The best shape of cluster for the Hubbard model on a two-dimensional net with four-rings and four sites per cell at n = 1/2

Spin-½ electrons move on an infinite two-dimensional lattice with sites A, B, C and D in each cell. Each cell's bonds, with the far end's cell offset in brackets, are of three types:
  α: A–B, B–C
  β: A–D, C–D
  γ: D–D(1,0), D–D(1,1)
Coordination numbers are 2 for A, B and C, and 6 for D.

  H = −Σ_bonds t T_ij + Σ_sites U d_i,

with T_ij = Σ_σ (c†_iσ c_jσ + h.c.), n_i = n_i↑ + n_i↓ and d_i = n_i↑ n_i↓. Here t = 1 and U = 3. There are n = 1/2 electrons per site, or 2 per cell, and e is the ground-state energy per site.

Which of these clusters of five sites gives the highest lower bound on e? Sites are named by position, so B10 is site B of cell (1,0).
  (a) A00 B00 D00 D01 D11
  (b) A00 B00 D00 D10 D11
  (c) A00 B00 D00 A10 D10
  (d) A00 B00 C00 D00 D10

Bounds are rounded outwards (lower ones down, upper ones up). Gaps come from the printed numbers.

Averaging a ground state over the lattice's symmetries keeps its energy and gives equivalent terms equal means. The equivalent sites are A ~ C. So if a cluster operator h has the same total coefficient, for each type of term, as one cell of H − μ Σ n_i, then 4e − 2μ = ⟨h⟩, which is at least the lowest level λ of h over all sectors of particle number and Sᶻ. Each bound has its own best μ, and a cluster's means refer to a mixture of the lowest states of h with the right density. A cell has two α bonds, two β bonds and two γ bonds, so with the sites numbered as listed, equal weights are:
cluster | bonds | shape | weight of a bond (α, β, γ) | of a site (A, B, D)
(a) | α 12, β 13, γ 35 45 | path | 2, 2, 1 | 2, 1, 1/3
(b) | α 12, β 13, γ 34 35 | tree | 2, 2, 1 | 2, 1, 1/3
(c) | α 12, β 13 45, γ 35 | path | 2, 1, 2 | 1, 1, 1/2
(d) | α 12 23, β 14 34, γ 45 | 4-ring, one dangling site | 1, 1, 2 | 1, 1, 1/2

Upper bounds come from trial states. Uncorrelated sites, filled at random so as to minimize just the on-site terms, have energy 0. A Hartree–Fock state with no appreciable local spins and about equal densities on equivalent sites gives e ≤ −0.9505. Separate strips holding 11/12 of the bonds, in matrix-product states of bond dimension 120, give e ≤ −0.9763. A gap is the distance from a lower bound to −0.9763, relative to the energy 0.9763 gained over the uncorrelated sites.

Each bound is at its best μ. N lists the particle numbers in one optimal mixture, with uncertified probabilities.
cluster | equal weights | optimized weights | gap | N | seconds
(a) | −1.4193 | −1.3816 | 42% | 3 (0.90), 4 (0.10) | 0.2
(b) | −1.3798 | −1.2862 | 32% | 2 (0.20), 3 (0.80) | 0.1
(c) | −1.5108 | −1.4354 | 47% | 2 (0.17), 3 (0.83) | 0.2
(d) | −1.3770 | −1.3713 | 40% | 2 (0.13), 3 (0.87) | 0.1

Cluster (b) is best after optimization, while with equal weights (d) is best. More bonds do not settle it: (d) has 5, against 4 in (b). Reweighting helps (b) most, by 0.0936.

The weights of (c), at μ = −1.31, round to
  h = −2 T_12 − 1.48 T_13 − 0.52 T_45 − 2 T_35 + 5.6 d_1 + 0.4 d_4 + 3 d_2 + 1.66 d_3 + 1.34 d_5 + 2.35 n_1 + 0.27 n_4 + 1.31 n_2 + 0.76 n_3 + 0.55 n_5.
With 0, 1, 2, … electrons the lowest levels are about 0.00, −1.80, −3.124, −3.121, −2.83, −2.01, −0.67, 2.81, 6.84, 13.35, 22.48. The proved minimum gives e ≥ [−3.1244 − 1.31 × 2]/4 = −1.4361. A separate certificate, not shown, has less rounded coefficients, and its own minimum over all particle numbers gives −1.4354.

The weights of (d), at μ = −1, round to
  h = −2(T_12 + T_23)/2 − 2(T_14 + T_34)/2 − 2 T_45 + 6(d_1 + d_3)/2 + 3 d_2 + 2.35 d_4 + 0.65 d_5 + 2(n_1 + n_3)/2 + n_2 + 0.38 n_4 + 0.62 n_5.
The levels are about 0.00, −2.00, −3.482, −3.485, −3.03, −1.39, 1.46, 4.94, 8.63, 14.09, 20.00. The proved minimum gives e ≥ [−3.4853 − 1 × 2]/4 ≥ −1.3714. A separate certificate with less rounded coefficients gives −1.3713.

For (b), at μ = −1.17, h is the sum over rows of the coefficient times the average of the operators.
operators | equal share | mean at equal shares (uncertified) | optimized coefficient, rounded
d_i on D, total 3:
  d_3 | 1/3 | 0.20 | 2.27
  d_4, d_5 | 2/3 | 0.02 | 0.73
n_i on D, total 1.17:
  n_3 | 1/3 | 0.95 | 1.27
  n_4, n_5 | 2/3 | 0.36 | −0.1
The terms that leave no choice add −2 T_12 − 2 T_13 − 2(T_34 + T_35)/2 + 6 d_1 + 3 d_2 + 2.34 n_1 + 1.17 n_2.
The levels are about 0.00, −1.61, −2.806, −2.804, −2.75, −2.47, −1.72, 0.96, 4.70, 11.63, 21.36. The proved minimum gives e ≥ [−2.8061 − 1.17 × 2]/4 ≥ −1.2866. A separate certificate with less rounded coefficients gives −1.2862. Equal weights let ⟨n_3⟩ exceed ⟨n_4⟩ by 0.59, and the optimum brings both to about 0.62.

The gap 0.3099 of (b) splits among the terms of H by the difference of their uncertified means:
term | coefficient per site | mean in the bound | in the best trial state | part of the gap
T_ij on α bonds | −0.5 | 0.860 | 0.896 | −0.018
T_ij on β bonds | −0.5 | 0.806 | 0.871 | −0.033
T_ij on γ bonds | −0.5 | 1.075 | 0.364 | 0.356
d_i on A and C | 1.5 | 0.016 | 0.022 | 0.009
d_i on B | 0.75 | 0.009 | 0.024 | 0.011
d_i on D | 0.75 | 0.072 | 0.052 | −0.015

Two shapes can share H, each adding its own λ. Pairing (b) with (d) gives −1.2844, and pairing it with (a) or (c) gains nothing at this precision.

Result: −1.2844 ≤ e ≤ −0.9763, a gap of 32%. The lower bound comes from pairing (b) with (d), by a separate certificate that is not shown. The best mean-field energy found, −0.9505, is too high by 0.0258 to 0.3339.

With U set to zero, the optimized bounds become (a) −1.5445, (b) −1.4143, (c) −1.5904 and (d) −1.5361, so the lead is unchanged.